Rotational levels of ¹¹⁵In¹⁶O up to J = 80

For the ²Σ⁺ state of ¹¹⁵In¹⁶O, with electron spin ignored, let ρ = r/(1.928 Å) > 0 be the scaled bond length and z = 1 − 1/ρ. At rotational quantum number J, in cm⁻¹,

H_J = 0.323(−d²/dρ² + J(J + 1)/ρ²) + V, V = 282400z² − 460000z³ + 135000z⁴ − 204000z⁵ + 5200000z⁶.

The constant B = 0.323 belongs to the reduced mass 14.04 u. V was fitted to CCSD(T)/def2-TZVPP energies from 1.72 to 2.34 Å (rms error 3 cm⁻¹ about its unrounded minimum) and made to keep a single well outside that range; the rounded numbers define H_J.

Bound the lowest eigenvalue E(J) for J ≤ 80, and the rotational constant B₀ = 0.323⟨1/ρ²⟩ of the J = 0 state. All claims are about this model, not about experiment.

Bounds, including the coefficients of linear ones, the range of B₀'s percentage change and any figure marked "at least", are rounded outwards (lower ones down, upper ones up). Gaps and percentages come from the printed numbers.

By Sturm's theorem V ≥ 192080(z − 0.00034)² − 0.07 for all z < 1. The right side is Kratzer's potential, 192080/ρ² − 384029.4/ρ + 191949.3. Its 1/ρ² term joins the centrifugal one, leaving a Coulomb problem at any J. With g = 192080/0.323 = 594674.923 and n = ½ + √(g + (J + ½)²),

E(J) ≥ 192080·0.99966²·(1 − g/n²) − 0.07.

At J = 0, n = 771.651848 and E ≥ 248.6; at J = 80, n = 775.841971 and E ≥ 2313.7. The curve 191000z², also under V and with its own g = 591331.269, gives a lower bound β on the next level when n is raised by 1.

Trial functions ρ^p exp(−bρ) have rational moments. For J = 0 take p = 934.2 and b = 932, so that (1868.4 − k)⟨zᵏ⁺¹⟩ = (4.4 − 2k)⟨zᵏ⟩ + k⟨zᵏ⁻¹⟩ and ⟨z⟩ = 0.00235, ⟨z²⟩ = 0.000538531, ⟨z³⟩ = 2.639×10⁻⁶, ⟨z⁴⟩ = 8.64×10⁻⁷, ⟨z⁵⟩ = 3.99×10⁻⁹ and ⟨z⁶⟩ = 2.31×10⁻⁹. The kinetic energy is 0.323·932²/1867.4 = 150.244 and ⟨V⟩ = 152.081 − 1.214 + 0.117 − 0.001 + 0.012. The sum ε, rounded up below, is an upper bound, and with the variance σ² Temple's lower bound is ε − σ²/(β − ε).

J | Kratzer's bound | p | b | ε | σ² | β | Temple's bound
0 | 248.6 | 934.2 | 932 | 301.24 | 197 | 743 | 300.79
20 | 383.8 | 932.7 | 930 | 436.27 | 197 | 877.8 | 435.81
40 | 775.5 | 931 | 927 | 827.73 | 195 | 1268.2 | 827.28
60 | 1420.5 | 926.1 | 920 | 1473.46 | 195 | 1911.1 | 1473.01
80 | 2313.7 | 919.1 | 910 | 2369.83 | 194 | 2801.3 | 2369.37

At J = 80 the gap between the bounds, relative to the rotational energy 2069, is 2.7% with Kratzer's curve (200 ms) and 0.022% with Temple's (70 ms, given β). Mixing in the powers ρ^(p−2) to ρ^(p+2) gives [2369.71735, 2369.71788], or 2.6×10⁻⁵% (5 ms, given β, p and b), and with ρ^(p−4) to ρ^(p+4) the gap is 9.7×10⁻⁸% (8 ms). Those nine functions give 301.131090 ≤ E(0) ≤ 301.131092, 436.153108 ≤ E(20) ≤ 436.153109, 827.618202 ≤ E(40) ≤ 827.618204, 1473.348896 ≤ E(60) ≤ 1473.348898 and 2369.717814 ≤ E(80) ≤ 2369.717816.

H_J is linear in λ = J(J + 1), so E is a minimum of linear functions and concave in λ. It lies above the chord from λ = 0 to 6480, and below the line given by the J = 0 trial function, whose ⟨1/ρ²⟩ is 1864²/(1868.4·1867.4). For all 81 values of J at once,

301.131 + 0.319226λ ≤ E(J) ≤ 301.24 + 0.321653λ.

At J = 40 (λ = 1640) this reads 824.66164 ≤ E ≤ 828.75092. The chord loses 3.0 there, against 52 for Kratzer's curve.

B₀ is the slope at λ = 0, so it lies between the slopes of the chords on either side. The operator is just as well defined for the unphysical λ = ±¼. Thirteen functions give E ≥ 301.050681988 at λ = −¼, E ≤ 301.131091138 at 0 and E ≥ 301.211500240 at ¼, so 0.32163640 ≤ B₀ ≤ 0.32163660. Zero-point motion thus changes the rotational constant of ¹¹⁵In¹⁶O by −0.4222% to −0.4221%. Dunham's first-order estimate, with ω = 2√(0.323·282400) and a₁ = −460000/282400 − 2, is B + 3B²(1 + a₁)/ω = 0.32163782, too high by at least 1.2×10⁻⁶.

Concavity also makes the rigid rotor E(0) + B₀λ an upper bound. Its certified excess, beside the usual centrifugal estimate (0.323²/282400)λ², is:

J | excess | estimate
20 | [0.065269, 0.065356] | 0.065169
40 | [0.99658, 0.99692] | 0.99364
60 | [4.97141, 4.97216] | 4.9488
80 | [15.6171, 15.6185] | 15.513

At J = 80 the estimate is too low by at least 0.10.

Gaps and ratios use the printed bounds unless stated. Intermediate decimals and uncertified values are each rounded from full precision.